Carrying a lower bound's operators from one geometry to the next: one C–O σ bond and one lone pair of the molecule CC(O)=S

The molecule C₂H₄OS (SMILES CC(O)=S, with its heavy atoms numbered from the left). Bond lengths in Å: C2–O 1.33. We keep 4 electrons in 3 localized RHF/6-31G orbitals, and freeze the other 36. Filled in the mean field: 1 = p(S), 2 = σ(C2–O). Empty: 3 = σ*(C2–O).

Let a_p and b_p remove an up and a down electron from orbital p, and E_pq = a_p†a_q + b_p†b_q. Then H = Σ h_pq E_pq + ½ Σ (pq|rs) (E_pq E_rs − δ_qr E_ps) is defined by these rounded integrals, with h_pq = h_qp and (pq|rs) = (qp|rs) = (rs|pq). Any others are set to zero. That can drop small repulsion integrals, apart from their mean field, which we add to h. With that and the rounding, this H is only a model of the active space. Energies are in millihartree.
h11 = −1308, h22 = −2431, h33 = −1168, h12 = 34, h13 = 57, h23 = 35
(11|11) = 457, (11|22) = 241, (11|33) = 259, (22|22) = 840, (22|33) = 720, (33|33) = 684
(12|12) = 3, (13|13) = 11, (23|23) = 181
(11|12) = −5, (11|13) = 28, (11|23) = 26, (22|12) = 16, (22|13) = −52, (22|23) = −88, (33|12) = 7, (33|13) = −47, (33|23) = −27
(12|23) = −19, (13|23) = 6

E₀ is the lowest energy of this finite-basis H for 4 electrons with total spin 0. ⟨H⟩ is linear in the moments γ_pq = ⟨E_pq⟩ and Γ(pq|rs) = ⟨E_pq E_rs⟩ − δ_qr γ_ps, the spin-free one- and two-electron reduced density matrices (RDMs). As H is real, we can take the state to be real, with γ_pq = γ_qp and Γ(pq|rs) = Γ(rs|pq) = Γ(qp|sr). Minimizing ⟨H⟩ over all values of the moments that meet a chosen set of necessary conditions is a semidefinite program, and gives a lower bound (the variational 2-RDM method, or bootstrap).

Our operators are the excitations E_pq, the triplet excitations M_pq = √6 b_p†a_q, the singlet pairs S_pq = b_q a_p + b_p a_q, the triplet pairs T_pq = √6 a_q a_p, the hole pairs S† and T†, and c_p = √2 a_p and c†. The square roots only clear fractions. Averaging a state over all directions of its spin leaves γ and Γ unchanged, so we always do so, for trial states too. Then γ and Γ determine the averages of our operators' products. Normal ordering gives
⟨E_pq†E_rs⟩ = δ_pr γ_qs + Γ(qp|rs)
⟨S_pq†S_rs⟩ = Γ(pr|qs) + Γ(ps|qr)
For holes, add 2δ_pq w_rs + 2δ_rs w_pq − δ_ps w_rq − δ_rq w_ps to each Γ(pq|rs), where w = δ − γ.

The N-representability conditions that we impose are:
- Sum rules, two for the number of electrons and one for the total spin: Σ γ_pp = 4, Σ_r Γ(pq|rr) = 3γ_pq and Σ_r Γ(pr|rq) = 0.
- Box bounds: 0 ≤ γ_pp ≤ 2, 0 ≤ Γ(pp|qq) ≤ 4, and any other γ is within ±1 and Γ within ±2.
- ⟨A†A⟩ ≥ 0 for each single operator A above.
- The square O†O has ⟨O†O⟩ ≥ 0 for every real combination O of the operators in a chosen basis, so that their moment matrix ⟨A†B⟩ is positive semidefinite. It has a block for each type of operator, and the constant 1 counts as type E. Complete blocks give the P (S, T), Q (S†, T†) and G (E, M) conditions. With only two holes, Q alone would already be exact.

This H is small enough to diagonalize, so we do that first. To make a trial state, we take the main kets of the exact lowest state, and optimize and round their amplitudes. This trial state, which we don't normalize, gives an upper bound. In its kets, pq creates the singlet pair a_p†b_q† + a_q†b_p†, and pp creates a_p†b_p†.
ψ = 200|11 22⟩ − 15|11 33⟩ + |12 33⟩
Its energy is U ≈ −5236.510, and its correlation energy, counted from its first ket, is 13.5. The orbitals hold 2.00, 1.99 and 0.01 electrons. By the gap we mean U minus the lower bound, and by a gain or loss a rise or fall of the lower bound. We also solve with complete blocks beforehand, and use that bound and E₀ to judge our progress and decide when to stop.

We start with an empty basis. The bound is then −6759.

At each step we look for single operators or small groups that would rule out the current minimizer, and shortlist them, mainly by cheap estimates that use ψ. We try each candidate by solving again, and keep the one that raises the bound most per operator. Those that we show or work through are picked afterwards: the winner, and a sample that favours large gains and violations. Choices are made before rounding, and ties or very near ties are broken arbitrarily. Gains, losses and computed bounds follow from the rounded gaps, so a very small gain or loss shows as zero. Moments, matrix entries, weights and other diagnostics are each rounded from unrounded values, so they can disagree in the last digits, or show as zero when small. Numbers are computed in floating point unless they are called proved. Proved bounds are rounded outwards, and the windows between them come from the printed numbers, as do percentages. By the minimizer we mean the optimal moments, taken near their analytic centre if they aren't unique.

In tables, O combines the new operators, and perhaps some already in the basis, so that its square has a negative average at the minimizer.

Steps 1 to 4, showing only what we keep:
step | gap | add | O | ⟨O†O⟩ | in ψ | gain
1 | 1522 | M11, M12, M13 | M11 − M13 + 0.9 M12 | −38 | <0.1 | 626
2 | 896 | M23, M31, M32 | M23 − 0.6 M31 − 0.6 M32 | −12 | 3.8 | 561
3 | 335 | M22 | M22 + M23 | −12 | <0.1 | 329
4 | 6.18 | M21 | M12 − M21 | −12 | <0.1 | 6.01

With 8 operators added, the gap is 0.170. We stop here, and accept this gap against the 0.110 that complete blocks would leave. We try removing each operator in turn, but drop none.

The dual solution is a certificate: it writes ⟨H⟩ as the bound plus nonnegative terms, such as weighted squares. A term's slack is its value in ψ, so the slacks add up to the gap and show where the bound, or ψ, falls short. In a tight certificate, an operator's square can therefore have a large weight only if the operator nearly annihilates ψ. A certificate's split into squares isn't unique, so squares that we quote in different places can come from different splits.

The sum-of-squares certificate for the conditions that we chose, rounded to rational numbers and verified in exact arithmetic, proves E₀ ≥ −5236.681. These are some of its main squares:
weight | operator | slack
406 | M23 − 0.07 M32 + 0.05 M22 − 0.03 M13 + … | 0.002
401 | M22 + 0.77 M11 − 0.05 M12 + … | 0.052
184 | M13 − 0.16 M11 − 0.13 M12 + … | 0.116
2.0 | M12 + 0.27 M11 − 0.08 M21 | 0.0002
To see why M23 and M32 go together, note that M23|11 33⟩ = −M32|11 22⟩. These kets have amplitudes −15 and 200 in ψ, so they cancel in M23 − 0.075 M32. Its square averages to 0.00015 in ψ, against 0.034 for M23 alone.
Since M12 puts an electron into the nearly full p(S), it nearly annihilates ψ, and its square averages to about 0 there.
Since M13 puts an electron into the nearly full p(S), it nearly annihilates ψ, and its square averages to only 0.0001 there.

With the trial state, we have proved −5236.681 ≤ E₀ ≤ −5236.510, a window of 0.171, or 1.3% of ψ's correlation energy. Our earlier diagonalization gave E₀ ≈ −5236.621, so the lower bound is off by 0.060 and the upper by 0.111.

The next geometry: 4 electrons in 3 orbitals of the molecule CC(O)=S with its C2–O bond stretched to 2.50 Å. The orbitals are now 1 = p(S), 2 = σ(C2–O), 3 = σ*(O–C2–S). We number each geometry's orbitals to match the last as well as we can, by their names, integrals and mean-field density, and carry each operator over by those numbers. H now has these integrals:
h11 = −1282, h22 = −1310, h33 = −1121, h12 = 60, h13 = −41, h23 = 13
(11|11) = 436, (11|22) = 217, (11|33) = 285, (22|22) = 499, (22|33) = 422, (33|33) = 459
(12|12) = 18, (13|13) = 53, (23|23) = 165
(11|12) = −12, (11|13) = −58, (11|23) = −54, (22|12) = 17, (22|13) = 75, (22|23) = 88, (33|12) = −19, (33|13) = 68, (33|23) = −31
(12|13) = −7, (12|23) = 51

As before, we first diagonalize H, solve with complete blocks, and make a trial state:
ψ = 50|11 22⟩ − 16|11 33⟩ − 5|11 23⟩ − 2|13 22⟩ − 2|22 33⟩ + |12 33⟩
Its energy is U ≈ −3472.069, and its correlation energy, counted from its first ket, is 55. The orbitals hold 1.99, 1.80 and 0.21 electrons.

With the same 8 operators, the bound is −3532.1 and the gap is 60.0. This is what removing some of them would lose, for the last H and for this one:
operator | loss before | loss now
M11 | 300 | 493
M13 | 80.8 | 291
M21 | 6.01 | 79.3
M22 | 244.0 | 446
M31 | 22.04 | 92.5
M32 | 349 | 229.6

Step 1. The gap is 60.0. We try 16 candidates, and show 9.
Terms with most slack, taking at most one from each block: the square of M22 + 0.9 M21 − 0.69 M12 + 0.45 M11 + … with weight 23 has 31.
(a) The minimizer has Γ(23|32) = −0.67 (0.01 in ψ; coefficient 165 in ⟨H⟩, counting every term with this moment), γ22 = 1.33 (1.80 in ψ), γ11 = 1.33, γ13 = 0, γ33 = 1.33, Γ(12|21) = −0.15, Γ(12|23) = −0.30, Γ(12|32) = −0.30 and Γ(23|23) = −0.67. For O = E23 + E32 + 0.5 E21,
⟨O†O⟩ = [γ33 + Γ(23|32)] + [γ22 + Γ(23|32)] + 0.25[γ11 + Γ(12|21)] + 2Γ(23|23) + [γ13 + Γ(12|23)] + Γ(12|32) = 0.66 + 0.66 + 0.30 − 1.34 − 0.30 − 0.30 = −0.32, against 0.92 in ψ.
Adding E21, E23 and E32 gains 9.1.
(b) The minimizer has Γ(11|11) = 0.67 (1.99 in ψ), Γ(11|13) = 0.53 (−0.07 in ψ; coefficient −116 in ⟨H⟩), Γ(11|33) = 1.48 and Γ(13|31) = −0.52. For O = S11† − 0.9 S13†,
⟨O†O⟩ = [4 − 4γ11 + 2Γ(11|11)] + 0.81[2 − γ11 − γ33 + Γ(11|33) + Γ(13|31)] − 1.8[2Γ(11|13) − 2γ13] = 0.02 + 0.24 − 1.91 = −1.65, against 0.02 in ψ.
Adding S11† and S13† gains 51.6.
(c) The minimizer has Γ(22|22) = 0.82 (1.78 in ψ) and Γ(33|33) = 1.18. For O = S22† + 0.8 S33†,
⟨O†O⟩ = [4 − 4γ22 + 2Γ(22|22)] + 0.64[4 − 4γ33 + 2Γ(33|33)] + 3.2Γ(23|23) = 0.32 + 0.67 − 2.14 = −1.15, against 0.82 in ψ.
Adding S22† and S33† gains 47.2.
Gains from other candidates: S11†, S22† and S33† → 59.0; S12† and S23† → 20.1; S13†, S22† and S33† → 57.3; S13† and S23† → 24.7; S22† and S23† → 48.8; S23† and S33† → 18.0.
We keep S11† and S13†.

If a square averages to −v at the minimizer, forcing it up to zero should raise the bound by about kv²/2, where k is its stiffness. A new operator often gains more than that, since it allows other squares too. One extra solve gives the stiffness of every square: 1/k = gᵀ(∇²Φ)⁻¹g, where g is the gradient of that average with respect to the independent moments, and Φ = −μ Σ log det is the interior-point solver's barrier, summed over the blocks and scalar inequalities, at the central path's point with μ = gap/200. These estimates can be a poor guide, so we leave them out of a step's table, or its set of worked examples, if that has an estimate far above the gap.

Step 2. The gap is 8.37. We try 9 candidates, and show 6.
Slack in each block or other part of the certificate, leaving out any that rounds to zero: M 6.8, S† 1.6.
Terms with most slack: the square of M13 + 0.76 M11 + 0.69 M22 − 0.33 M23 + … with weight 35 has 5.1; the square of S11† − 0.61 S13† with weight 107 has 1.6.
(a) The minimizer has Γ(23|32) = −0.089 (0.01 in ψ; coefficient 165 in ⟨H⟩), γ22 = 1.79, γ23 = −0.11, γ33 = 0.298, Γ(22|22) = 1.73, Γ(22|23) = −0.181 and Γ(23|23) = −0.579. For O = E23 + 0.3 E32 + 0.1 E22,
⟨O†O⟩ = [γ33 + Γ(23|32)] + 0.09[γ22 + Γ(23|32)] + 0.01[γ22 + Γ(22|22)] + 0.6Γ(23|23) + 0.2[γ23 + Γ(22|23)] + 0.06Γ(22|23) = 0.2090 + 0.1531 + 0.0352 − 0.3474 − 0.0582 − 0.0109 = −0.0192, against 0.0066 in ψ.
Adding E22, E23 and E32 would give the enlarged matrix the lowest eigenvalue −0.020, whose eigenvector's square has stiffness 3800, which suggests a gain of 0.76. They gain 0.78.
(b) The minimizer has Γ(11|11) = 1.824 (1.99 in ψ), Γ(13|13) = −0.28 (−0.07 in ψ; coefficient 53 in ⟨H⟩), γ11 = 1.908 and Γ(33|33) = 0.27. For O = S11† + 0.2 S33†,
⟨O†O⟩ = [4 − 4γ11 + 2Γ(11|11)] + 0.04[4 − 4γ33 + 2Γ(33|33)] + 0.8Γ(13|13) = 0.016 + 0.134 − 0.224 = −0.074, against 0.091 in ψ.
Adding S33† would give eigenvalue −0.10 and stiffness 740, so we expect 3.7. It gains 7.33.
(c) The minimizer has Γ(12|12) = −0.06 (0.02 in ψ; coefficient 18 in ⟨H⟩). For O = S11† + S22† + 0.5 S33†,
⟨O†O⟩ = [4 − 4γ11 + 2Γ(11|11)] + [4 − 4γ22 + 2Γ(22|22)] + 0.25[4 − 4γ33 + 2Γ(33|33)] + 4Γ(12|12) + 2Γ(13|13) + 2Γ(23|23) = 0.02 + 0.30 + 0.84 − 0.24 − 0.56 − 1.16 = −0.80, against 0.070 in ψ.
Adding S22† and S33† would give eigenvalue −0.36 and stiffness 140, so we expect 9.1, except that a gain can't exceed the gap. They gain 8.33, and separately they gain 0.69 and 7.33.
Gains from other candidates: S22† → 0.69; S23† → 0.70; S23† and S33† → 7.83.
We keep S33†, which puts a singlet pair into σ*(O–C2–S). Note that S11†|22 33⟩ = S33†|11 22⟩. These kets have amplitudes −2 and 50 in ψ, so they cancel in S11† + 0.04 S33†. Its square averages to 0 in ψ, against 0.0057 for S11† alone. The new certificate has S33† in the square of S11† − 0.54 S13† + 0.07 S33†, with weight 172, and its cross terms with S33† supply 50 of the coefficient 53 of Γ(13|13) in ⟨H⟩.

Step 3. The gap is 1.036. We try 4 candidates, and show 3.
Terms with most slack: the square of M12 − 0.99 M23 + 0.5 M11 + 0.44 M22 + … with weight 14 has 0.86.
add | lowest eigenvector of the enlarged matrix | eigenvalue −v | eigenvector's square in ψ | k | kv²/2 | gain
S12† | 0.6 S13† − 0.6 S12† + 0.5 S11† + … | −0.0081 | 0.0010 | 15000 | 0.49 | 0.281
S22† | 0.7 S11† + 0.7 S22† + 0.3 S33† + … | −0.11 | <0.001 | 250 | 1.5 | 1.001
S23† | 0.7 S23† − 0.7 S11† − 0.1 S33† + 0.06 S13† | −0.071 | <0.0001 | 300 | 0.76 | 0.494
We keep S22†, which puts a singlet pair into σ(C2–O). Note that S22†|11 33⟩ = S33†|11 22⟩. These kets have amplitudes −16 and 50 in ψ, so they cancel in S22† + 0.32 S33†. Its square averages to 0 in ψ, against 0.36 for S22† alone. The new certificate has S22† in the square of S22† + 0.32 S33† + 0.12 S11† + 0.05 S13†, with weight 72, and its cross terms with S22† supply 93 of the coefficient 165 of Γ(23|23) in ⟨H⟩.

With 4 operators added, the gap is 0.035. We stop here, and accept this gap against the 0.035 that complete blocks would leave. We try removing each operator in turn, but drop none.

The sum-of-squares certificate for the conditions that we chose, rounded to rational numbers and verified in exact arithmetic, proves E₀ ≥ −3472.104. These are some of its main squares:
weight | operator | slack
144 | M22 + 0.34 M11 − 0.28 M23 − 0.12 M13 + … | 0.029
109 | S11† − 0.83 S13† + 0.1 S33† + 0.08 S22† | <0.0001
70 | S22† + 0.32 S33† + 0.15 S13† | 0.0003
40 | M23 − 0.39 M11 − 0.37 M12 − 0.31 M32 + … | 0.002
Note that M22|11 23⟩ = M23|11 33⟩. These kets have amplitudes −5 and −16 in ψ, so they cancel in M22 − 0.31 M23. Its square averages to 0.0023 in ψ, against 0.055 for M22 alone.

With the trial state, we have proved −3472.104 ≤ E₀ ≤ −3472.068, a window of 0.036, or 0.065% of ψ's correlation energy. Our earlier diagonalization gave E₀ ≈ −3472.103, so the lower bound is off by 0.001 and the upper by 0.035.

The next geometry: 4 electrons in 3 orbitals of the molecule CC(O)=S with its C2–O bond stretched to 3.00 Å. The orbitals are now 1 = π(C2–S), 2 = σ(C2–O), 3 = σ*(O–C2–S). H now has these integrals:
h11 = −1279, h22 = −1191, h33 = −1080, h12 = 69, h13 = −36, h23 = 22
(11|11) = 420, (11|22) = 214, (11|33) = 305, (22|22) = 462, (22|33) = 370, (33|33) = 415
(12|12) = 27, (13|13) = 74, (23|23) = 163
(11|12) = −16, (11|13) = −58, (11|23) = −69, (22|12) = 17, (22|13) = 77, (22|23) = 99, (33|12) = −30, (33|13) = 63, (33|23) = −39
(12|13) = −18, (12|23) = 60, (13|23) = −3

As before, we first diagonalize H, solve with complete blocks, and make a trial state:
ψ = 100|11 22⟩ − 41|11 33⟩ − 15|11 23⟩ − 6|13 22⟩ − 5|22 33⟩ + |12 33⟩
Its energy is U ≈ −3326.814, and its correlation energy, counted from its first ket, is 71. The orbitals hold 1.99, 1.69 and 0.32 electrons.

With the same 12 operators, the bound is −3327.127 and the gap is 0.313. This is what removing some of them would lose, for the last H and for this one:
operator | loss before | loss now
M11 | 0.228 | 2.509
M13 | 3.48 | 31.7
M21 | 0.834 | 6.23
M23 | 223.2 | 280.2
M31 | 0.090 | 0.546
M32 | 0.053 | 0.077
S11† | 2.628 | 19.18
S13† | 1.007 | 16.37
S22† | 1.001 | 9.68

We add nothing here, and accept this gap against the 0.021 that complete blocks would leave. We try removing each operator in turn, but drop none.

The sum-of-squares certificate for the conditions that we chose, rounded to rational numbers and verified in exact arithmetic, proves E₀ ≥ −3327.128. These are some of its main squares:
weight | operator | slack
134 | S13† − 0.58 S11† + 0.2 S22† + … | 0.001
128 | M22 + 0.4 M11 − 0.36 M23 − 0.19 M13 + … | 0.023
82 | S22† + 0.43 S33† + 0.34 S11† | 0.003
10 | M23 − 0.57 M11 − 0.39 M32 − 0.38 M12 + … | 0.003
Note that S13†|13 22⟩ = −S22†|11 33⟩. These kets have amplitudes −6 and −41 in ψ, so they cancel in S13† + 0.15 S22†. Its square averages to 0.00001 in ψ, against 0.012 for S13† alone.

With the trial state, we have proved −3327.128 ≤ E₀ ≤ −3326.814, a window of 0.314, or 0.44% of ψ's correlation energy. Our earlier diagonalization gave E₀ ≈ −3326.835, so the lower bound is off by 0.293 and the upper by 0.021.

Here is a summary, with the gap that each H has if we give it the final basis, or complete blocks:
C2–O in Å | gap at first | added | dropped | kept | gap then | with the final basis | with complete blocks
1.33 | 1522 | 8 | 0 | 8 | 0.170 | 0.110 | 0.110
2.5 | 60.0 | 4 | 0 | 12 | 0.035 | 0.035 | 0.035
3 | 0.313 | 0 | 0 | 12 | 0.313 | 0.313 | 0.021